Raising a lower bound a few operators at a time: two C–H σ bonds and one lone pair of thioformaldehyde with the three bonds at C each 16° out of plane, in a state of higher spin

Thioformaldehyde (CH₂S, SMILES C=S), with the three bonds at C each 16° out of plane. Bond lengths in Å: C–H3, C–H4 1.08. We keep 6 electrons in 5 delocalized RHF/6-31G* orbitals, named by their main parts, and freeze the other 18. Filled in the mean field: 1 = σ(C–H3) + σ(C–H4), 2 = σ(C–H3) − σ(C–H4) − p(S), 3 = p(S). Empty: 4 = σ*(C–H3) + σ*(C–H4), 5 = σ*(C–H3) − σ*(C–H4).

Let a_p and b_p remove an up and a down electron from orbital p, and E_pq = a_p†a_q + b_p†b_q. Then H = Σ h_pq E_pq + ½ Σ (pq|rs) (E_pq E_rs − δ_qr E_ps) is defined by these rounded integrals, with h_pq = h_qp and (pq|rs) = (qp|rs) = (rs|pq). Any others are set to zero. That can drop small repulsion integrals, apart from their mean field, which we add to h. With that and the rounding, this H is only a model of the active space. Energies are in millihartree.
h11 = −2861, h22 = −2580, h33 = −1834, h44 = −1828, h55 = −1805, h14 = −267, h23 = −140, h25 = −220, h35 = 16
(11|11) = 606, (11|22) = 514, (11|33) = 266, (11|44) = 553, (11|55) = 519, (22|22) = 499, (22|33) = 296, (22|44) = 482, (22|55) = 504, (33|33) = 427, (33|44) = 257, (33|55) = 281, (44|44) = 543, (44|55) = 503, (55|55) = 542
(12|12) = 129, (13|13) = 19, (14|14) = 112, (15|15) = 51, (23|23) = 45, (24|24) = 62, (25|25) = 108, (34|34) = 12, (35|35) = 18, (45|45) = 113
(11|14) = 92, (11|23) = 88, (11|25) = 40, (11|35) = −20, (22|14) = 43, (22|23) = 63, (22|25) = 52, (22|35) = −13, (33|14) = 15, (33|23) = −52, (33|25) = 23, (33|35) = 30, (44|14) = 60, (44|23) = 81, (44|25) = 13, (44|35) = −28, (55|14) = 43, (55|23) = 71, (55|25) = 62, (55|35) = −15
(12|13) = 49, (12|15) = −24, (12|24) = −49, (12|34) = −23, (12|45) = 107, (13|15) = −13, (13|24) = −21, (13|34) = −10, (13|45) = 42, (14|23) = 3, (14|25) = 78, (14|35) = 25, (15|24) = 49, (15|34) = 21, (15|45) = −42, (23|25) = −6, (23|35) = −18, (24|34) = 26, (24|45) = −63, (25|35) = 30, (34|45) = −29

Here we take a higher spin than the mean field has, and keep the same orbitals and geometry.

E₀ is the lowest energy of this finite-basis H for N↑ = 4 up and N↓ = 2 down electrons. Write u_p = a_p†a_p and d_p = b_p†b_p for the occupations. ⟨H⟩ is linear in the moments, the expectation values of normal-ordered products, which make up the reduced density matrices (RDMs). As H is real, we can take the state to be real, so that a product and its adjoint have the same moment. Minimizing ⟨H⟩ over all values of the moments that meet a chosen set of necessary conditions is a semidefinite program, and gives a lower bound (the variational 2-RDM method, or bootstrap).

The N-representability conditions that we impose are:
- Sum rules: ⟨(N↑ − 4)X⟩ = ⟨(N↓ − 2)X⟩ = 0, where X is 1, a_p†a_q or b_p†b_q.
- Box bounds: a product of occupations has a moment between 0 and 1, and any other moment is within ±0.5.
- ⟨A†A⟩ ≥ 0 for each single operator A that is a product of one or two creators or annihilators.
- The square O†O has ⟨O†O⟩ ≥ 0 for every real combination O of the operators in a chosen basis, so that their moment matrix ⟨A†B⟩ is positive semidefinite. It has a block for each way of changing N↑ and N↓: a†a (with b†b and 1), a†b, b†a, aa, ba, bb, a†a†, a†b†, b†b†, a, b, a† and b†. Complete blocks give the P (pair), Q (hole pair) and G (particle–hole) conditions.

This H is small enough to diagonalize, so we do that first. To make a trial state, we take the main kets of the exact lowest state, and optimize and round their amplitudes. This trial state, which we don't normalize, gives an upper bound. In its kets, pq creates the singlet pair a_p†b_q† + a_q†b_p†, pp creates a_p†b_p†, and a lone p creates a_p†.
ψ = 100|11 22 3 4⟩ + 76|11 33 2 4⟩ + 34|22 33 1 5⟩ − 5|11 55 3 4⟩ − 5|33 44 1 5⟩ + 4|11 24 3 5⟩ + 4|22 55 1 3⟩ + 3|22 33 4 5⟩ − 3|22 55 3 4⟩ + 3|33 55 1 2⟩ − 3|33 55 2 4⟩ − 2|11 35 2 4⟩ − 2|12 44 3 5⟩ − 2|22 44 1 3⟩ − 2|22 44 1 5⟩ + 2|23 44 1 5⟩ − |25 44 1 3⟩
Its energy is U ≈ −8534.944. The orbitals hold 1.92, 1.65, 1.41, 0.93 and 0.08 electrons, each rounded separately. By the gap we mean U minus the lower bound, and by a gain or loss a rise or fall of the lower bound. We also solve with complete blocks beforehand, and use that bound and E₀ to judge our progress and decide when to stop.

We start with the operators that come nearest to annihilating ψ, those whose ⟨A†A⟩ in ψ is under 0.1 times its average over all states with this number and spin:
Block a†a: a1†a2, a1†a3, a1†a4, a1†a5, a2†a1, a2†a3, a2†a4, a2†a5, a3†a1, a3†a2, a3†a4, a3†a5, u5, b1†b4, b1†b5, b2†b4, b2†b5, b3†b4, b3†b5, d4, b4†b5, b5†b4, d5
Block a†b: all but a4†b2, a4†b3, a5†b1, a5†b2 and a5†b3
Block b†a: b1†a4, b2†a5, b3†a5
Block aa: a5a4
Block ba: b4a1, b5a1, b4a2, b5a2, b4a3, b5a3, b4a4, b5a4, b1a5, b4a5, b5a5
Block bb: all but b2b1, b3b1 and b3b2
Block a†b†: all but a4†b1†, a4†b4†, a4†b5†, a5†b2†, a5†b3†, a5†b4† and a5†b5†
Block b†b†: b1†b2†, b1†b3†, b2†b3†
Block a: a5
Block b: b4, b5
Block a†: a1†, a2†, a3†
The bound is then −10082.

At each step we look for single operators or small groups that would rule out the current minimizer, and shortlist them, mainly by cheap estimates that use ψ. We try each candidate by solving again, and keep the one that raises the bound most per operator. Those that we show or work through are picked afterwards: the winner, and a sample that favours large gains and violations. Choices are made before rounding, and ties or very near ties are broken arbitrarily. Gains, losses and computed bounds follow from the rounded gaps, so a very small gain or loss shows as zero. Moments, matrix entries, weights and other diagnostics are each rounded from unrounded values, so they can disagree in the last digits, or show as zero when small. Numbers are computed in floating point unless they are called proved. Proved bounds are rounded outwards, and the windows between them come from the printed numbers. By the minimizer we mean the optimal moments, taken near their analytic centre if they aren't unique.

The dual solution is a certificate: it writes ⟨H⟩ as the bound plus nonnegative terms, such as weighted squares. A term's slack is its value in ψ, so the slacks add up to the gap and show where the bound, or ψ, falls short. In a tight certificate, an operator's square can therefore have a large weight only if the operator nearly annihilates ψ. A certificate's split into squares isn't unique, so squares that we quote in different places can come from different splits. In tables, O combines the new operators, and perhaps some already in the basis, so that its square has a negative average at the minimizer.

Step 1. The gap is 1547. We try 30 candidates, and show 8.
The off-diagonal moments that lower the minimizer's energy most, relative to ψ, are ⟨b2†b5⟩ = 0.44 (0.01 in ψ; coefficient −440 in ⟨H⟩, counting every term with this moment), ⟨a2†b2†b5a5⟩ = −0.5 (−0.03 in ψ; coefficient 216 in ⟨H⟩), ⟨d2b1†b4⟩ = −0.5 (−0.01 in ψ; coefficient 184 in ⟨H⟩) and ⟨a1†b2†b5a4⟩ = −0.5 (−0.01 in ψ; coefficient 156 in ⟨H⟩).
add | O | ⟨O†O⟩ | in ψ | gain
b1†b2 | b1†b2 − 0.8 a3†a4 − 0.8 b3†b4 | −1.5 | 0.07 | 94
a4†b2 | a1†b5 + a3†b4 − 0.9 a4†b2 | −1.2 | 0.04 | 283
a5†b2 | a5†b2 − 0.8 a1†b4 − 0.8 a5†b5 | −1.5 | 0.55 | 347
a5†b3 | a5†b3 − 0.8 a1†b4 − 0.8 a5†b5 | −1.5 | 0.37 | 156
b2a2 | b4a4 + b5a5 + 0.8 b2a2 | −1.1 | 0.36 | 164
b2a4 | b5a4 − 0.9 b2a4 | −0.77 | 0.46 | 88
a5†b3† | a2†b3† − a5†b3† | −1.0 | 0.54 | 97
a5†b4† | a5†b4† + 0.8 a1†b2† + 0.8 a2†b1† | −1.5 | 0.82 | 243
We keep a5†b2. The new certificate has a5†b2 in the square of a2†b5 − 0.58 a4†b4 + 0.45 a1†b4 − 0.19 a5†b2 + …, with weight 570, and its cross terms with a5†b2 supply all of the coefficient 216 of ⟨a2†b2†b5a5⟩ in ⟨H⟩.

Step 2. The gap is 1200. We try 30 candidates, and show 8.
Slack in each block or other part of the certificate, leaving out any that rounds to zero: box bounds 1137, single operators 49, a†a 1, a†b 9, a†b† 4.
Terms with most slack, taking at most one from each block: 156(0.5 + ⟨a1†b2†b5a4⟩) has 77; 214(0.5 + ⟨a4†b1†b2a5⟩) has 75; 156(0.5 + ⟨a2†b1†b4a5⟩) has 70.
The minimizer has ⟨a3†b2†b4a4⟩ = −0.5 (0.00 in ψ; coefficient 52 in ⟨H⟩) and ⟨a3†b3†b4a4⟩ = −0.5 (0.00 in ψ; coefficient 24 in ⟨H⟩). For A = a4†b4†, B = a3†b2† and C = a3†b3†,
⟨A†A⟩ = 1 − ⟨u4⟩ − ⟨d4⟩ + ⟨u4d4⟩ = 0.10
⟨A†B⟩ = ⟨a3†b2†b4a4⟩ = −0.5, ⟨B†B⟩ = 1 − ⟨u3⟩ − ⟨d2⟩ + ⟨u3d2⟩ = 0.00
⟨A†C⟩ = ⟨a3†b3†b4a4⟩ = −0.5, ⟨B†C⟩ = −⟨b2†b3⟩ + ⟨u3b2†b3⟩ = 0.00, ⟨C†C⟩ = 1 − ⟨u3⟩ − ⟨d3⟩ + ⟨u3d3⟩ = 0.00
So O = A + 0.8B + 0.8C has ⟨O†O⟩ = −1.5, against 0.06 in ψ.
Adding a4†b4† would constrain ⟨a2†b2†b4a4⟩, ⟨a3†b2†b4a4⟩, ⟨a2†b3†b4a4⟩ and ⟨a3†b3†b4a4⟩, whose box-bound terms have slack 61 + 26 + 25 + 12 = 124. It gains 125.
Other candidates:
add | O | ⟨O†O⟩ | in ψ | gain
a4†a2 | b3†b4 + 0.9 a4†a2 | −0.81 | 0.042 | 108
a5†a2 | a1†a4 + b3†b5 + 0.8 a5†a2 | −1.0 | 0.63 | 144
a4†b2 | a4†b2 − 0.7 a2†b4 − 0.7 a3†b4 | −1.3 | 0.05 | 293
a4†b3 | a3†b4 − a4†b3 | −1.0 | 0.06 | 123
a5†b1 | a5†b1 + 0.9 a1†b3 − 0.9 a2†b4 − 0.9 a3†b4 | −1.8 | 0.77 | 256
a5†b3 | a5†b3 + 0.7 a2†b2 − 0.7 a5†b5 | −1.4 | 0.33 | 203
b3a2 | b5a2 − 0.9 b3a2 | −0.85 | 0.36 | 76
We keep a4†b2. The new certificate has a4†b2 in the square of a1†b5 − 0.81 a5†b4 + 0.79 a2†b4 − 0.3 a4†b2 + …, with weight 261, and its cross terms with a4†b2 supply all of the coefficient 156 of ⟨a1†b2†b5a4⟩ in ⟨H⟩.

Step 3. The gap is 907. We try 29 candidates, and show 10.
Off the diagonal, the energy is lowered most by ⟨d2b1†b4⟩ = −0.5 (−0.01 in ψ; coefficient 184 in ⟨H⟩), ⟨a4†b1†b2a5⟩ = −0.5 (−0.15 in ψ; coefficient 214 in ⟨H⟩), ⟨u4a2†a5⟩ = −0.49 (−0.02 in ψ; coefficient 152 in ⟨H⟩) and ⟨a2†b1†b4a5⟩ = −0.5 (−0.05 in ψ; coefficient 156 in ⟨H⟩).
The minimizer has ⟨d3b2†b5⟩ = 0.5 (−0.01 in ψ; coefficient 82 in ⟨H⟩), ⟨d3a3†a5⟩ = −0.5 (−0.01 in ψ; coefficient 60 in ⟨H⟩), ⟨u3u5⟩ = 0.64 (0.08 in ψ), ⟨u5⟩ = 0.64, ⟨d3⟩ = 0.15, ⟨d5⟩ = 0.02, ⟨d2d5⟩ = 0.01 and ⟨a3†b5†b2a5⟩ = 0.00. For O = d3 + 0.8 a3†a5 − 0.8 b2†b5,
⟨O†O⟩ = ⟨d3⟩ + 0.64[⟨u5⟩ − ⟨u3u5⟩] + 0.64[⟨d5⟩ − ⟨d2d5⟩] + 1.6⟨d3a3†a5⟩ − 1.6⟨d3b2†b5⟩ − 1.28⟨a3†b5†b2a5⟩ = 0.15 + 0.00 + 0.01 − 0.80 − 0.80 + 0.00 = −1.44, against 0.41 in ψ.
Adding d3 would constrain ⟨d3b1†b4⟩, ⟨d3a3†a5⟩ and ⟨d3b2†b5⟩, whose box-bound terms have slack 32 + 5 + 5 = 42. It gains 105.
Other candidates:
add | O | ⟨O†O⟩ | in ψ | gain
a4†a2 | b3†b4 + 0.6 a4†a2 | −0.37 | 0.016 | 49
a5†a1 | a5†a1 − 0.9 a3†a1 − 0.9 a3†a4 | −1.4 | 0.91 | 127
a5†a2 | a5†a2 + 0.9 a1†a4 − 0.9 a3†a2 | −1.4 | 0.91 | 144
a5†b1 | a5†b1 + 0.9 a1†b3 − 0.9 a3†b4 | −1.5 | 0.86 | 263
a5†b3 | a5†b3 + 0.7 a2†b2 − 0.7 a5†b5 | −1.3 | 0.33 | 198
b3a1 | b3a1 − 0.8 b5a1 + 0.8 b4a5 | −1.4 | 0.45 | 63
b2b1 | b4b2 − b5b4 − 0.8 b2b1 | −1.1 | 0.35 | 97
a4†b1†, a5†b2†, a5†b5† | a3†b3† − a4†b1† − 0.8 a5†b2† + 0.6 a5†b5† | −3.7 | 0.34 | 364
a5†b4† | a5†b4† + 0.9 a3†b1† − 0.9 a3†b4† | −1.4 | 0.87 | 168
We keep a5†b1.

Step 4. The gap is 644. We try 29 candidates, and show 12.
(a) The minimizer has ⟨b3†b5⟩ = 0.50 (−0.02 in ψ; coefficient 32 in ⟨H⟩) and ⟨a2†b3†b2a5⟩ = 0.5 (0.02 in ψ; coefficient −12 in ⟨H⟩). For A = a5†b3, B = a2†b2 and C = a5†b5,
⟨A†A⟩ = ⟨d3⟩ − ⟨u5d3⟩ = 0.01
⟨A†B⟩ = −⟨a2†b3†b2a5⟩ = −0.5, ⟨B†B⟩ = ⟨d2⟩ − ⟨u2d2⟩ = 0.00
⟨A†C⟩ = ⟨b3†b5⟩ − ⟨u5b3†b5⟩ = 0.50, ⟨B†C⟩ = −⟨a2†b5†b2a5⟩ = 0.00, ⟨C†C⟩ = ⟨d5⟩ − ⟨u5d5⟩ = 0.00
So O = A + 0.7B − 0.7C has ⟨O†O⟩ = −1.4, against 0.33 in ψ.
Adding a5†b3 would constrain ⟨a2†b3†b5a5⟩, ⟨a4†b3†b4a5⟩, ⟨a1†b3†b4a5⟩, ⟨a3†b3†b2a5⟩ and 3 more, whose box-bound terms have slack 31 + 30 + 21 + 18 + 32 = 132. It gains 191.
(b) The minimizer has ⟨a3†b3†b1a4⟩ = 0.5 (0.00 in ψ; coefficient −20 in ⟨H⟩) and ⟨a3†b3†b4a4⟩ = −0.5 (0.00 in ψ; coefficient 24 in ⟨H⟩). For A = a4†b3, B = a3†b1 and C = a3†b4,
⟨A†A⟩ = ⟨d3⟩ − ⟨u4d3⟩ = 0
⟨A†B⟩ = −⟨a3†b3†b1a4⟩ = −0.5, ⟨B†B⟩ = ⟨d1⟩ − ⟨u3d1⟩ = 0.00
⟨A†C⟩ = −⟨a3†b3†b4a4⟩ = 0.5, ⟨B†C⟩ = ⟨b1†b4⟩ − ⟨u3b1†b4⟩ = 0.00, ⟨C†C⟩ = ⟨d4⟩ − ⟨u3d4⟩ = 0.00
So O = A + 0.7B − 0.7C has ⟨O†O⟩ = −1.4, against 0.06 in ψ.
Adding a4†b3 would constrain ⟨a4†b4†b3a5⟩, ⟨a2†b3†b4a4⟩, ⟨a4†b1†b3a5⟩, ⟨a1†b3†b5a4⟩ and 5 more, whose box-bound terms have slack 29 + 25 + 25 + 25 + 64 = 168. It gains 176.
Gains from other candidates: a4†a2 → 50; a5†a2 → 55; b2†b1 → 91; b4†b3 → 83; b3a1 → 66; b3a2 → 76; b3a4 → 50; b2b1 → 122; a5†b5† → 52; b2†b4† → 86.
We keep a5†b3. The operator a5†b3 + 0.8 a5†b2 takes an electron from the combination of orbitals φ3 + 0.8φ2 (where φ_p is orbital p), which holds only 0.07 down electrons. So its square averages to only 0.0011 in ψ, against 0.34 for a5†b3 alone. The new certificate has a5†b3 in the square of a5†b3 + 0.62 a5†b2 + 0.47 a1†b1 − 0.24 a2†b5 + …, with weight 127, and its cross terms with a5†b3 supply all of the coefficient 60 of ⟨a2†b3†b5a5⟩ in ⟨H⟩.

Step 5. The gap is 453. We try 30 candidates, and show 12.
Slack by part: box bounds 355, single operators 22, a†a 1, a†b 71, a†b† 4.
(a) The minimizer has ⟨b1†b3†b4b2⟩ = 0.5 (−0.01 in ψ; coefficient −52 in ⟨H⟩), ⟨d1⟩ = 0.97, ⟨d2⟩ = 0.80, ⟨d3⟩ = 0.20, ⟨d4⟩ = 0.01, ⟨d1d3⟩ = 0.19 and ⟨d2d4⟩ = 0.00. For O = b1†b3† − 0.8 b2†b4†,
⟨O†O⟩ = [1 − ⟨d1⟩ − ⟨d3⟩ + ⟨d1d3⟩] + 0.64[1 − ⟨d2⟩ − ⟨d4⟩ + ⟨d2d4⟩] − 1.6⟨b1†b3†b4b2⟩ = 0.02 + 0.12 − 0.80 = −0.66, against 0.24 in ψ.
Adding b2†b4† would constrain ⟨d2b1†b4⟩ and ⟨b1†b3†b4b2⟩, whose box-bound terms have slack 63 + 26 = 89. It gains 77.
(b) The minimizer has ⟨a3†b3†b1a4⟩ = 0.5 (0.00 in ψ; coefficient −20 in ⟨H⟩), ⟨u4⟩ = 0.54 (0.93 in ψ) and ⟨u3u4⟩ = 0.54. For O = a3†a4 − b1†b3,
⟨O†O⟩ = [⟨u4⟩ − ⟨u3u4⟩] + [⟨d3⟩ − ⟨d1d3⟩] − 2⟨a3†b3†b1a4⟩ = 0.00 + 0.01 − 1.00 = −0.99, against 0.07 in ψ.
Adding b1†b3 would constrain ⟨a2†b3†b1a4⟩, ⟨a3†b3†b1a4⟩ and ⟨b1†b4†b3b2⟩, whose box-bound terms have slack 21 + 10 + 2 = 33. It gains 34.
(c) The minimizer has ⟨b1†b3†b5b4⟩ = −0.5 (0.00 in ψ; coefficient 8 in ⟨H⟩), ⟨d4d5⟩ = 0.00 and ⟨d4b2†b5⟩ = 0.00. For O = b3b1 − 0.8 b4b2 + 0.8 b5b4,
⟨O†O⟩ = ⟨d1d3⟩ + 0.64⟨d2d4⟩ + 0.64⟨d4d5⟩ − 1.6⟨b1†b3†b4b2⟩ + 1.6⟨b1†b3†b5b4⟩ + 1.28⟨d4b2†b5⟩ = 0.19 + 0.00 + 0.00 − 0.80 − 0.80 + 0.00 = −1.41, against 0.36 in ψ.
Adding b3b1 would constrain ⟨b1†b3†b4b2⟩, ⟨b1†b3†b5b4⟩ and ⟨d3b1†b4⟩, whose box-bound terms have slack 26 + 4 + 2 = 32. It gains 83.
Gains from other candidates: a5†a2 → 27; b2†b1 → 80; b2†b3 → 24; d3 → 78; a4†b3 → 184; b3a1 → 23; b3a3, b1a4 and b3a5 → 74; b2b1 → 123; b3b2 → 23.
We keep a4†b3. The new certificate has a4†b3 in the square of a4†b3 + 0.69 a4†b2 + 0.61 a1†b3 − 0.39 a5†b1 + …, with weight 107, and its cross terms with a4†b3 supply all of the coefficient 84 of ⟨a4†b1†b3a5⟩ in ⟨H⟩.

Step 6. The gap is 268.9. We try 29 candidates, and show 6.
Slack by part: box bounds 207, single operators 12, a†a 1, a†b 46, a†b† 3.
Terms with most slack: 134(0.5 + ⟨d2b1†b4⟩) has 66; the square of a4†b2 − 0.82 a5†b1 + 0.41 a2†b1 + 0.35 a2†b4 + … with weight 119 has 41; 58(0.5 + ⟨a1†a2†a5a4⟩) has 29.
Off the diagonal, the energy is lowered most by ⟨d2b1†b4⟩ = −0.5 (−0.01 in ψ; coefficient 184 in ⟨H⟩), ⟨a4†b1†b2a5⟩ = −0.47 (−0.15 in ψ; coefficient 214 in ⟨H⟩) and ⟨d1b2†b5⟩ = −0.5 (0.01 in ψ; coefficient 128 in ⟨H⟩).
The minimizer has ⟨a4†b1†b2a5⟩ = −0.47 (−0.15 in ψ; coefficient 214 in ⟨H⟩), ⟨u5d1⟩ = 0.39 (0.00 in ψ), ⟨u4⟩ = 0.62 (0.93 in ψ), ⟨u5⟩ = 0.40 and ⟨u4d2⟩ = 0.45. For O = b1†a5 − 0.8 b2†a4,
⟨O†O⟩ = [⟨u5⟩ − ⟨u5d1⟩] + 0.64[⟨u4⟩ − ⟨u4d2⟩] + 1.6⟨a4†b1†b2a5⟩ = 0.01 + 0.11 − 0.75 = −0.63, against 0.050 in ψ.
Adding b1†a5 and b2†a4 gains 52.2, though neither helps alone.
Other candidates:
add | O | ⟨O†O⟩ | in ψ | gain
b2†b1 | b3†b4 − 0.8 b2†b1 | −0.68 | 0.23 | 78.9
b3†b2 | b1†b4 + 0.5 b3†b2 | −0.29 | 0.15 | 39.2
b2b1 | b5b1 + b5b4 + 0.8 b2b1 | −1.1 | 0.39 | 124.2
b3b1 | b3b1 − 0.8 b4b2 + 0.8 b5b4 | −1.4 | 0.36 | 83.2
b3b2 | b4b1 − b3b2 | −1.0 | 0.05 | 23.7
We keep b2b1. The new certificate has b2b1 in the square of b4b2 − 0.43 b5b4 + 0.36 b4b3 − 0.22 b2b1 + …, with weight 305, and its cross terms with b2b1 supply 134 of the coefficient 184 of ⟨d2b1†b4⟩ in ⟨H⟩.

Step 7. The gap is 144.7. We try 31 candidates, and show 11.
Terms with most slack: the square of a4†b2 − 0.9 a5†b1 + 0.55 a2†b4 + 0.39 a2†b1 + … with weight 105 has 46; 58(0.5 + ⟨a1†a2†a5a4⟩) has 29.
(a) The minimizer has ⟨b1†b4†b3b2⟩ = 0.5 (0.01 in ψ; coefficient −4 in ⟨H⟩), ⟨d2⟩ = 0.85, ⟨d4⟩ = 0.02, ⟨d1d2⟩ = 0.83 and ⟨d3d4⟩ = 0.00. For O = b1†b2 − b3†b4,
⟨O†O⟩ = [⟨d2⟩ − ⟨d1d2⟩] + [⟨d4⟩ − ⟨d3d4⟩] − 2⟨b1†b4†b3b2⟩ = 0.02 + 0.02 − 1.00 = −0.96, against 0.06 in ψ.
Adding b1†b2 would constrain ⟨b1†b4†b3b2⟩, whose box-bound term has slack 2. It gains 3.9.
(b) The minimizer has ⟨a1†a3†a5a4⟩ = −0.5 (0.00 in ψ; coefficient 8 in ⟨H⟩), ⟨u4⟩ = 0.60 (0.93 in ψ), ⟨u1⟩ = 0.99, ⟨u1u5⟩ = 0.41 and ⟨u3u4⟩ = 0.60. For O = a3†a4 − 0.6 a5†a1,
⟨O†O⟩ = [⟨u4⟩ − ⟨u3u4⟩] + 0.36[⟨u1⟩ − ⟨u1u5⟩] + 1.2⟨a1†a3†a5a4⟩ = 0.00 + 0.21 − 0.60 = −0.39, against 0.33 in ψ.
Adding a5†a1 would constrain ⟨a1†a2†a5a4⟩ and ⟨a1†a3†a5a4⟩, whose box-bound terms have slack 29 + 4 = 33. It gains 30.9.
(c) The minimizer has ⟨a1†a2†a5a4⟩ = −0.5 (0.00 in ψ; coefficient 58 in ⟨H⟩), ⟨u1u2⟩ = 0.98 and ⟨u4u5⟩ = 0.02. For O = a5a4 + 0.4 a2a1,
⟨O†O⟩ = ⟨u4u5⟩ + 0.16⟨u1u2⟩ + 0.8⟨a1†a2†a5a4⟩ = 0.02 + 0.16 − 0.40 = −0.22, against 0.17 in ψ.
Adding a2a1 would constrain ⟨a1†a2†a5a4⟩, whose box-bound term has slack 29. It gains 19.8.
Gains from other candidates: a4†a1 → 30.8; a4†a2 → 29.5; b1†b2, b2†b1 and b4†b3 → 36.9; b2†b1 → 28.7; b5†b3 → 4.0; b3b1 → 33.8; b1†b4† → 1.9; b2†b4† → 27.9.
We keep b3b1, which takes a pair from σ(C–H3) + σ(C–H4) and p(S). The operator b3b1 + 0.8 b2b1 takes an electron from the combination of orbitals φ3 + 0.8φ2, which holds only 0.07 down electrons. So its square averages to only 0.0018 in ψ, against 0.34 for b3b1 alone. The new certificate has b3b1 in the square of b4b2 − 0.78 b4b3 − 0.27 b3b1 − 0.13 b2b1 + …, with weight 96, and its cross terms with b3b1 supply all of the coefficient −52 of ⟨b1†b3†b4b2⟩ in ⟨H⟩.

Step 8. The gap is 110.9. We try 30 candidates, and show 10.
Off the diagonal, the energy is lowered most by ⟨a4†b1†b2a5⟩ = −0.46 (−0.15 in ψ; coefficient 214 in ⟨H⟩), ⟨b2†b3⟩ = −0.29 (−0.45 in ψ; coefficient −280 in ⟨H⟩) and ⟨a1†a2†a5a4⟩ = −0.5 (0.00 in ψ; coefficient 58 in ⟨H⟩).
add | O | ⟨O†O⟩ | in ψ | gain
a4†a1 | a3†a5 + 0.7 a4†a1 | −0.51 | 0.035 | 31.1
a4†a2 | a1†a5 − 0.7 a4†a2 | −0.50 | 0.036 | 28.2
a5†a1 | a3†a4 − 0.6 a5†a1 | −0.39 | 0.33 | 31.2
a5†a2 | a1†a4 + 0.6 a5†a2 | −0.38 | 0.33 | 26.8
b1†b2 | b1†b2 − b3†b4 | −1.0 | 0.06 | 4.2
b1†a5, b2†a4 | b1†a5 − 0.9 b2†a4 | −0.71 | 0.078 | 55.9
a2a1 | a5a4 + 0.4 a2a1 | −0.22 | 0.17 | 20.2
b3b2 | b4b1 − b3b2 | −1.0 | 0.05 | 4.4
a1†a2†, a4†a5† | a1†a2† + a4†a5† | −1.0 | 0 | 29.0
a4†b1†, a5†b2† | a4†b1† + 0.9 a5†b2† | −0.73 | 0.070 | 60.0
We keep a5†a1. The new certificate has a5†a1 in the square of a2†a4 − 0.88 b1†b5 − 0.47 b4†b5 − 0.17 a5†a1 + …, with weight 172, and its cross terms with a5†a1 supply all of the coefficient 58 of ⟨a1†a2†a5a4⟩ in ⟨H⟩.

Step 9. The gap is 79.7. We try 30 candidates, and show 9.
Slack by part: box bounds 4, single operators 10, a†a 5, a†b 51, bb 7, a†b† 3.
Terms with most slack: the square of a4†b2 − 0.86 a5†b1 + 0.51 a2†b4 + 0.41 a2†b1 + … with weight 109 has 44.
(a) The minimizer has ⟨b1†b4†b3b2⟩ = 0.5 (0.01 in ψ; coefficient −4 in ⟨H⟩), ⟨d1d4⟩ = 0.00 and ⟨d2d3⟩ = 0. For O = b4b1 − b3b2,
⟨O†O⟩ = ⟨d1d4⟩ + ⟨d2d3⟩ − 2⟨b1†b4†b3b2⟩ = 0.00 + 0.00 − 1.00 = −1.00, against 0.05 in ψ.
Adding b3b2 gains 4.1. The new minimizer satisfies this square mainly by moving ⟨b1†b4†b3b2⟩ from 0.5 to 0.00.
(b) The minimizer has ⟨a4†b1†b2a5⟩ = −0.46 (−0.15 in ψ; coefficient 214 in ⟨H⟩), ⟨u4d1⟩ = 0.59 (0.92 in ψ), ⟨u5⟩ = 0.40 (0.08 in ψ), ⟨u4⟩ = 0.62, ⟨d1⟩ = 0.97, ⟨d2⟩ = 0.83 and ⟨u5d2⟩ = 0.38. For O = a4†b1† + 0.9 a5†b2†,
⟨O†O⟩ = [1 − ⟨u4⟩ − ⟨d1⟩ + ⟨u4d1⟩] + 0.81[1 − ⟨u5⟩ − ⟨d2⟩ + ⟨u5d2⟩] + 1.8⟨a4†b1†b2a5⟩ = 0.00 + 0.12 − 0.83 = −0.71, against 0.070 in ψ.
Adding a4†b1† and a5†b2† gains 59.0, and separately they gain 1.4 and 0.1.
(c) The minimizer has ⟨u4d1⟩ = 0.59 (0.92 in ψ). For A = a1†b1† and B = a4†b1†,
⟨A†A⟩ = 1 − ⟨u1⟩ − ⟨d1⟩ + ⟨u1d1⟩ = 0.001
⟨A†B⟩ = −⟨a1†a4⟩ + ⟨d1a1†a4⟩ = −0.011, ⟨B†B⟩ = 1 − ⟨u4⟩ − ⟨d1⟩ + ⟨u4d1⟩ = 0
So O = A + B has ⟨O†O⟩ = −0.021, against 0.056 in ψ.
Adding a4†b1† gains 1.4.
Gains from other candidates: b1†b2 → 3.7; b1†a5 and b2†a4 → 54.4; b1†a5, b2†a4 and b3†a4 → 55.9; a4†b1†, a5†b2† and a5†b3† → 60.2; a4†b4† and a5†b5† → 4.5; a5†b4† → 3.7.
We keep a4†b1† and a5†b2†. To see why a4†b1† and a5†b2† go together, note that a4†b1†|22 33 1 5⟩ = −a5†b2†|11 33 2 4⟩. These kets have amplitudes 34 and 76 in ψ, so they cancel in a4†b1† + 0.45 a5†b2†. Its square averages to 0.0011 in ψ, against 0.069 for a4†b1† alone. The new certificate has a5†b2† in the square of a1†b4† + 0.9 a4†b1† + 0.49 a2†b5† + 0.35 a5†b2† + …, with weight 253, and its cross terms with a5†b2† supply 160 of the coefficient 214 of ⟨a4†b1†b2a5⟩ in ⟨H⟩.

Step 10. The gap is 20.70. We try 29 candidates, and show 7.
Slack by part: box bounds 2.0, a†a 3.7, a†b 7.0, bb 6.3, a†b† 1.7.
Terms with most slack: the square of b4b3 + 0.97 b4b2 − 0.92 b5b1 − 0.84 b5b4 + … with weight 99 has 5; the square of a2†a4 − 0.56 b1†b5 − 0.47 b2†b4 − 0.47 b4†b5 + … with weight 266 has 3.1.
Off the diagonal, the energy is lowered most by ⟨b2†b3⟩ = −0.40 (−0.45 in ψ; coefficient −280 in ⟨H⟩), ⟨d1b2†b5⟩ = −0.07 (0.01 in ψ; coefficient 128 in ⟨H⟩) and ⟨b2†b5⟩ = 0.027 (0.006 in ψ; coefficient −440 in ⟨H⟩).
add | O | ⟨O†O⟩ | in ψ | gain
a4†a1 | a2†a5 + 0.6 a4†a1 | −0.046 | 0.030 | 1.68
b1†b2 | b3†b4 − 0.9 b1†b2 | −0.84 | 0.046 | 3.83
b1†b3 | b1†b3 + b2†b4 | −0.93 | 0.057 | 3.84
b3b2 | b4b1 − b3b2 | −0.95 | 0.053 | 4.21
a1†a2†, a4†a5† | a1†a2† + a4†a5† | −0.16 | 0 | 2.77
a5†b3† | a4†b1† + 0.4 a5†b3† | −0.069 | 0.0039 | 1.16
b1†b4† | b1†b4† − b2†b3† | −0.94 | 0.057 | 1.91
We keep b3b2.

Step 11. The gap is 16.49. We try 29 candidates, and show 10.
(a) The minimizer has ⟨a1†a2†a5a4⟩ = −0.078 (0.00 in ψ; coefficient 58 in ⟨H⟩), ⟨u1u5⟩ = 0.113 (0.08 in ψ), ⟨u2⟩ = 0.99, ⟨u5⟩ = 0.117 and ⟨u2u4⟩ = 0.89. For O = a1†a5 − 0.6 a4†a2,
⟨O†O⟩ = [⟨u5⟩ − ⟨u1u5⟩] + 0.36[⟨u2⟩ − ⟨u2u4⟩] + 1.2⟨a1†a2†a5a4⟩ = 0.004 + 0.036 − 0.094 = −0.054, against 0.027 in ψ.
Adding a4†a2 gains 3.11.
(b) The minimizer has ⟨a1†a2†a5a4⟩ = −0.08 (0.00 in ψ; coefficient 58 in ⟨H⟩). For A = a1†a2† and B = a4†a5†,
⟨A†A⟩ = 1 − ⟨u1⟩ − ⟨u2⟩ + ⟨u1u2⟩ = 0
⟨A†B⟩ = ⟨a1†a2†a5a4⟩ = −0.08, ⟨B†B⟩ = 1 − ⟨u4⟩ − ⟨u5⟩ + ⟨u4u5⟩ = 0
So O = A + B has ⟨O†O⟩ = −0.16, against 0 in ψ.
Adding a1†a2† and a4†a5† gains 3.17.
Gains from other candidates: a4†a5, b2†b1 and b3†b1 → 3.78; a5†a2 → 1.99; b2†b1 → 0.25; b3†b1 → 0.40; b5†b3 → 0.15; b1†a5, b2†a4 and b3†a4 → 0.70; b1†a5 and b3†a4 → 0.65; a5†b3† → 1.18.
We keep a4†a2.

Step 12. The gap is 13.38. We try 29 candidates.
Slack by part: a†a 1.5, a†b 5.7, bb 4.2, a†b† 2.0.
Terms with most slack: the square of b4b3 + 0.96 b4b2 − 0.78 b5b4 − 0.23 b2b1 + … with weight 165 has 3.2; the square of a2†b4 + 0.7 a1†b5 + 0.48 a2†b1 − 0.36 a4†b5 + … with weight 309 has 2.2; the square of a1†b4† + 0.88 a4†b1† + 0.61 a2†b5† − 0.35 a3†b3† + … with weight 234 has 0.8.
As a check, we then solve for each operator not yet in block a†a, with these gains: the constant → 0.01; u1 → 0.02; u2 → 0.02; u3 → 0.01; a4†a1 → 0.15; a4†a3 → 0.27; u4 → 0.01; a4†a5 → 0.12; a5†a2 → 0.10; a5†a3 → 0.04; a5†a4 → 0.03; d1 → 0.01; b1†b2 → 0.08; b1†b3 → 0.03; b2†b1 → 0.19; d2 → 0.03; b2†b3 → 0.01; b3†b1 → 0.62; b3†b2 → 0.01; d3 → 0.02; b4†b1 → 0.14; b4†b2 → 0.08; b4†b3 → 0.13; b5†b1 → 0.09; b5†b2 → 0.10; b5†b3 → 0.18.
And for each not yet in block a†b†: a4†b4† → 1.04; a4†b5† → 0.54; a5†b3† → 2.10; a5†b4† → 2.26; a5†b5† → 1.31.
The best of these is also the best of our candidates. We keep a5†b4†. Note that a2†b1†|12 44 3 5⟩ = a5†b4†|11 22 3 4⟩ and a2†b1†|23 44 1 5⟩ = −a5†b4†|11 22 3 4⟩. In ψ, |12 44 3 5⟩, |23 44 1 5⟩ and |11 22 3 4⟩ have amplitudes −2, 2 and 100, so they cancel in a2†b1† + 0.04 a5†b4†. Its square averages to 0.00028 in ψ, against 0.0029 for a2†b1† alone.

Step 13. The gap is 11.12. We try 29 candidates, and show 8.
add | O | ⟨O†O⟩ | in ψ | gain
a4†a1 | a3†a5 + 0.2 a4†a1 | −0.0025 | 0.0035 | 0.11
b3†b1 | b3†b4 − 0.8 a1†a5 + 0.3 a4†a2 + 0.1 b3†b1 | −0.0031 | 0.0055 | 0.42
b1†a5, b3†a4 | b1†a5 − 0.4 b3†a4 | −0.079 | 0.010 | 1.03
a1†a4†, a2†a5† | a1†a4† + a2†a5† | −0.0071 | 0 | 0.57
a1†a5†, a2†a4† | a1†a5† + a2†a4† | −0.010 | 0 | 0.30
a4†b5† | a1†b3† − 0.5 a4†b2† − 0.5 a4†b3† − 0.5 a5†b1† + 0.2 a4†b5† | −0.0024 | 0.0015 | 0.59
a5†b3† | a4†b1† + 0.4 a5†b3† | −0.088 | 0.0039 | 1.48
a5†b5† | a1†b1† + 0.7 a2†b2† − 0.4 a2†b3† + 0.1 a5†b5† | −0.0042 | 0.0014 | 0.79
We keep a5†b3†. The operator a5†b3† − 1.3 a5†b2† puts an electron into the combination of orbitals φ3 − 1.3φ2, which already holds 1.00 down electrons. So its square averages to only 0.0011 in ψ, against 0.58 for a5†b3† alone. The new certificate has a5†b3† in the square of a3†b3† − 0.88 a2†b5† − 0.47 a1†b4† + 0.38 a4†b1† + 0.3 a5†b3† + …, with weight 144, and its cross terms with a5†b3† supply 33 of the coefficient 84 of ⟨a4†b1†b3a5⟩ in ⟨H⟩.

Step 14. The gap is 9.64. We try 29 candidates, and show 8.
Slack by part: a†a 2.0, a†b 3.0, bb 3.1, a†b† 1.5.
Off the diagonal, the energy is lowered most by ⟨b2†b3⟩ = −0.430 (−0.447 in ψ; coefficient −280 in ⟨H⟩), ⟨b1†b4⟩ = −0.002 (−0.010 in ψ; coefficient −534 in ⟨H⟩), ⟨d2b1†b4⟩ = −0.035 (−0.011 in ψ; coefficient 184 in ⟨H⟩) and ⟨a2†b2†b5a5⟩ = −0.049 (−0.029 in ψ; coefficient 216 in ⟨H⟩).
add | O | ⟨O†O⟩ | in ψ | gain
u2 | a3†a5 − 0.8 a2†a5 + 0.5 a1†a4 − 0.2 a2†a3 − 0.03 u2 | −0.00058 | 0.0029 | 0.04
a4†a5, b3†b1 | b2†b4 − 0.7 a4†a5 − 0.7 b3†b4 − 0.3 b3†b1 | −0.024 | 0.0042 | 1.39
b3†b1 | a1†a5 − 0.8 b3†b4 − 0.2 a4†a2 − 0.1 b3†b1 | −0.0023 | 0.0042 | 0.41
b5†b3 | a1†a4 − a2†a5 − 0.3 b1†b4 + 0.1 b5†b3 | −0.0014 | 0.0061 | 0.09
a1†a3†, a4†a5† | a1†a3† + a4†a5† | −0.047 | 0 | 0.17
a1†a4†, a2†a5† | a1†a4† + a2†a5† | −0.0066 | 0 | 0.61
a1†a5†, a2†a4† | a1†a5† + a2†a4† | −0.0086 | 0 | 0.27
a5†b5† | a4†b1† − 0.9 a1†b1† + 0.4 a5†b3† − 0.1 a5†b5† | −0.0051 | 0.0014 | 0.88
We keep a5†b5†.

Step 15. The gap is 8.76. We try 32 candidates, and show 10.
add | O | ⟨O†O⟩ | in ψ | gain
a4†a5, b3†b1 | b2†b4 − 0.7 b3†b4 − 0.6 a4†a5 − 0.3 b3†b1 | −0.020 | 0.0066 | 1.20
b2†b1 | a1†a5 + 0.8 b2†b4 − 0.6 a2†a4 − 0.2 b2†b1 | −0.0027 | 0.012 | 0.43
d2 | a1†a4 − a2†a5 − 0.4 b1†b4 − 0.3 a2†a3 − 0.1 d2 | −0.0021 | 0.0085 | 0.11
b2†b3 | a2†a5 − 0.8 a3†a5 − 0.6 a1†a4 + 0.4 a2†a3 + 0.3 b1†b4 − 0.1 b2†b3 | −0.0023 | 0.0053 | 0.07
b3†b1 | a1†a5 − 0.8 b3†b4 − 0.2 a4†a2 − 0.1 b3†b1 | −0.0019 | 0.0042 | 0.42
b5†b3 | a1†a4 − 0.9 a2†a5 − 0.3 b1†b4 + 0.1 b5†b3 | −0.0013 | 0.0055 | 0.08
a1†a2†, a1†a3†, a4†a5† | a4†a5† + 0.9 a1†a3† + 0.4 a1†a2† | −0.050 | 0 | 0.60
a1†a3†, a4†a5† | a1†a3† + a4†a5† | −0.047 | 0 | 0.20
a1†a5†, a2†a4† | a1†a5† + a2†a4† | −0.0088 | 0 | 0.26
a4†b4† | a2†b2† + 0.9 a1†b1† + 0.2 a4†b4† + 0.1 a5†b5† | −0.0015 | 0.0024 | 0.39
We keep a4†a5 and b3†b1. The new certificate has b3†b1 in the square of a1†a5 + 0.76 b2†b4 − 0.59 b3†b4 − 0.17 b3†b1 + …, with weight 149, and its cross terms with b3†b1 supply −39 of the coefficient −48 of ⟨b1†b2†b4b3⟩ in ⟨H⟩.

Step 16. The gap is 7.56. We try 31 candidates, and show 7.
Terms with most slack: the square of b5b4 − 0.59 b4b3 − 0.58 b4b2 + 0.11 b2b1 + … with weight 197 has 1.5; the square of b2†b4 + 0.83 a1†a5 − 0.76 a2†a4 + 0.73 b5†b4 + … with weight 130 has 0.9.
add | O | ⟨O†O⟩ | in ψ | gain
a4†a1, a5†a2, b4†b1 | a3†a5 + 0.8 b2†b5 + 0.2 a4†a1 + 0.1 b4†b1 + 0.04 a5†a2 | −0.0078 | 0.0074 | 2.23
a5†a2 | b2†b5 + 0.8 b1†b4 + 0.1 a5†a2 | −0.0047 | 0.0023 | 0.52
a5†a2, b4†b1 | b2†b5 + 0.7 b1†b4 + 0.1 a5†a2 + 0.04 b4†b1 | −0.0061 | 0.0035 | 1.27
b1†b3 | a3†a4 − 0.3 a2†a4 + 0.2 a1†a2 − 0.2 b1†b5 − 0.1 b1†b3 − 0.03 a5†a1 | −0.00017 | 0.0012 | 0.10
a1†a2†, a1†a3†, a4†a5† | a4†a5† + 0.9 a1†a3† + 0.5 a1†a2† | −0.053 | 0 | 0.74
a1†a3†, a4†a5† | a1†a3† + a4†a5† | −0.045 | 0 | 0.18
a4†b4† | a1†b1† + 0.9 a2†b2† + 0.2 a4†b4† + 0.08 a5†b5† | −0.0019 | 0.0014 | 0.40
We keep a4†a1, a5†a2 and b4†b1. Note that a2†a5|12 44 3 5⟩ = b4†b1|11 22 3 4⟩ and a2†a5|23 44 1 5⟩ = −b4†b1|11 22 3 4⟩. In ψ, |12 44 3 5⟩, |23 44 1 5⟩ and |11 22 3 4⟩ have amplitudes −2, 2 and 100, so they cancel in a2†a5 + 0.04 b4†b1. Its square averages to 0.0027 in ψ, against 0.0053 for a2†a5 alone. The new certificate has b4†b1 in the square of b2†b5 + 0.7 a2†a5 + 0.42 b1†b4 + 0.07 b4†b1 + …, with weight 253, and its cross terms with b4†b1 supply 33 of the coefficient 58 of ⟨b1†b2†b5b4⟩ in ⟨H⟩.

Steps 17 to 19, showing only what we keep:
step | gap | add | O | ⟨O†O⟩ | in ψ | gain
17 | 5.33 | a5†a4 | b2†b4 − 0.7 b3†b4 − 0.2 a4†a5 − 0.17 b3†b1 − 0.1 a5†a4 | −0.0034 | 0.0085 | 0.93
18 | 4.40 | d2, b5†b2 | a2†a5 + 0.3 b1†b4 + 0.1 d2 + 0.07 b4†b1 + 0.07 b5†b2 | −0.0026 | 0.0036 | 1.78
19 | 2.624 | b1†b2 | b1†b5 − 0.4 a3†a4 − 0.2 b1†b2 − 0.08 a5†a4 + 0.04 a5†a1 | −0.0013 | 0.0017 | 0.661

With 24 operators added, the bound is −8536.907 and the gap is 1.963. We stop here to keep the program small.

Gains from completing one block: a†a → 1.046; b†a → 0.000; aa → 0.000; ba → 0.000; a†a† → 0.439; a†b† → 0.300; b†b† → 0.000.
Completing every block, which gives all of P, Q and G, would leave a gap of 0.679. Adding the T1 and T2 conditions as well, ⟨O†O + OO†⟩ ≥ 0 for every cubic O, would leave 0.578.

The sum-of-squares certificate for the conditions that we chose, rounded to rational numbers and verified in exact arithmetic, proves E₀ ≥ −8536.908. These are some of its main squares:
weight | operator | slack
454 | a2†a5 + 0.57 b1†b4 + 0.46 b2†b5 + 0.07 a4†a1 + … | 0.26
319 | a4†b1† + 0.53 a1†b4† + 0.32 a5†b2† + 0.2 a3†b5† + … | 0.01
283 | b2†b4 + 0.52 b1†b5 − 0.43 a1†a2 − 0.27 a2†a1 + … | 0.48
214 | a1†b4† + 0.6 a3†b5† + 0.39 a2†b5† − 0.34 a5†b2† + … | 0.03
125 | a4†b4 + 0.45 a1†b1 + 0.25 a5†b3 + 0.23 a5†b2 + … | 0.02
39 | b3b1 + 0.73 b2b1 + 0.54 b5b1 + 0.28 b4b3 + … | 0.13
Since a2†a5 takes an electron from the nearly empty orbital 5, it nearly annihilates ψ, and its square averages to only 0.0053 there.

With the trial state, we have proved −8536.908 ≤ E₀ ≤ −8534.944, a window of 1.964. Our earlier diagonalization gave E₀ ≈ −8535.523, so the lower bound is off by 1.385 and the upper by 0.579.